Free energy of the spin-½ Heisenberg antiferromagnet in a field on the bilayer Lieb lattice with two types of bond at T = 6

The infinite bilayer Lieb lattice has sites A to F in each cell (x,y). With a bare letter meaning cell 0, the bonds of type 1 are the translates of A–B, A–C, A–C(−1,0), A–E, A–E(0,−1), B–D, B–D(−1,0), B–F and B–F(0,−1); those of type 2 are the translates of C–D and E–F. Each site has Pauli matrices σ = (X, Y, Z), and H is the sum of σᵢ·σⱼ over bonds of type 1, (1/2) σᵢ·σⱼ over bonds of type 2 and −2 Zᵢ over sites. Bound f = −T ln tr e^(−H/T) per site.

Bounds are rounded outwards (lower ones down, upper ones up). Gaps and their scale Δ come from the printed numbers, and Δ is rounded up.

Cover the lattice with copies of a tile of N sites. The product of their Gibbs states gives Nf ≤ −T ln tr e^(−H_tile/T) + ⟨cut bonds⟩ (Gibbs–Bogoliubov). For a lower bound, put bonds related by H's symmetries in one class, and divide each coupling in the tile by the share of its class that the tiles keep. H is then the mean of that tiling's symmetric images, and as f is concave in H, Nf is at least the scaled tile's free energy.

The tile 1 = A, 2 = B, 3 = C, 4 = D, 5 = E, 6 = F has these levels, with Sᶻ = ΣZᵢ/2.
total spin 0: the characteristic polynomial has the factor E³ + 12E² + 12E − 48, and the levels are −10.403, −4, −3.090, −2, 1.493
total spin 1: −4 − 2√5, −2 − 2√3, −2 − 2√2, −2√2, −2, −4 + 2√5, −2 + 2√2, −2 + 2√3, 2√2
total spin 2: −2√3, 0, 2, 2√3, 4
total spin 3: 6
These are without the field, which adds −4 Sᶻ.
With them unrounded, the trace is e^(2.08) + e^(1.91) + e^(1.73) + e^(1.58) + e^(1.47) + … ≈ 103.383, and the cut bonds add 0.18322, so f ≤ −4.6079. Scaling 1–3, 2–4, 1–5, 2–6 by 2 makes the trace e^(3.32) + e^(3) + e^(2.65) + e^(2.23) + 2e^(2.12) + … ≈ 171.586, so f ≥ −5.1451.

These are the bounds from the tiles found to keep the most squared coupling, with times that leave out that search.
N | bonds kept | f ≥ | f ≤ | time
6 | 7 of 11 | −5.1451 | −4.6079 | 0.04 s
12 | 16 of 22 | −4.9905 | −4.6502 | 4 s

Now order the sites by y, then x, then letter. Give each a shield, a few earlier sites, and let h be its bonds to earlier sites plus its field. By strong subadditivity, f is at least the mean over sites of ⟨h⟩ − T[S(site and shield) − S(shield)]. Each term alone is at least −T ln λmax(R), where R is e^(−h/T) traced over the site.
A has the earlier neighbours C(−1,0), E(0,−1), and R has eigenvalues 2.112, 2.127, 2.370, 2.623. Its shield then grows by D(−1,0), F(0,−1).
B has the earlier neighbours A, D(−1,0), F(0,−1), and R has eigenvalues 2.088 (×2), 2.230, 2.330 (×2), 2.478, 2.734, 3.000. Its shield then grows by F(1,−1).
C has the earlier neighbour A, and R has eigenvalues 2.088, 2.330. Its shield then grows by E(1,−1), B, F(1,−1).
D has the earlier neighbours C, B, and R has eigenvalues 2.083, 2.112, 2.288, 2.446. Its shield then grows by F(1,−1), E(1,−1).
E has the earlier neighbour A, and R has eigenvalues 2.088, 2.330. Its shield then grows by B, E(−1,0), F(−1,0).
F has the earlier neighbours E, B, and R has eigenvalues 2.083, 2.112, 2.288, 2.446. Its shield then grows by F(−1,0), E(−1,0).
So −ln(2.623 × 3.000 × 2.330 × 2.446 × 2.330 × 2.446) gives f ≥ −5.55. The Markov entropy decomposition instead minimizes that mean over density matrices that agree wherever their images under H's symmetries overlap, with shields grown to k sites. Its gap to the best tiling's f ≤ −4.6502 is given relative to Δ = 0.632, the most that the best lower bound lets f lie below −T ln 2.
k | unknown averages | f ≥ | gap/Δ | time
1 | 34 | −4.8994 | 39% | 0.3 s
2 | 40 | −4.8066 | 25% | 0.2 s
3 | 139 | −4.7961 | 23% | 0.6 s
4 | 496 | −4.7902 | 22% | 1 s

These are some uncertified averages in the density matrices that attain those bounds.
average | k = 1 | k = 2 | k = 4
⟨XX⟩ on A, B | −0.246 | −0.213 | −0.183
⟨ZZ⟩ on A, B | −0.223 | −0.195 | −0.167
⟨XX⟩ on A, C | −0.220 | −0.193 | −0.182
⟨ZZ⟩ on A, C | −0.182 | −0.157 | −0.148
⟨XX⟩ on C, D | −0.168 | −0.099 | −0.090
⟨ZZ⟩ on C, D | −0.099 | −0.034 | −0.026
⟨Z⟩ on A | 0.107 | 0.108 | 0.110
⟨Z⟩ on C | 0.231 | 0.239 | 0.239
⟨ZZ⟩ on C(−1,0), E(0,−1) | 0.346 | 0.134 | 0.085

With translations as the only lattice symmetry, k = 3 gives −4.8205. For comparison, the high-temperature series −T ln 2 − (35/8)T⁻¹ + (41/8)T⁻² − (1399/192)T⁻³ is no bound. It is set beside the bounds on f here.
T | k = 3 ≥ | tiles ≤ | series
24 | −16.810 | −16.777 | −16.809
12 | −8.654 | −8.586 | −8.651
6 | −4.797 | −4.650 | −4.779
3 | −3.264 | −2.931 | −3.238
3/2 | −2.982 | −2.357 | −3.838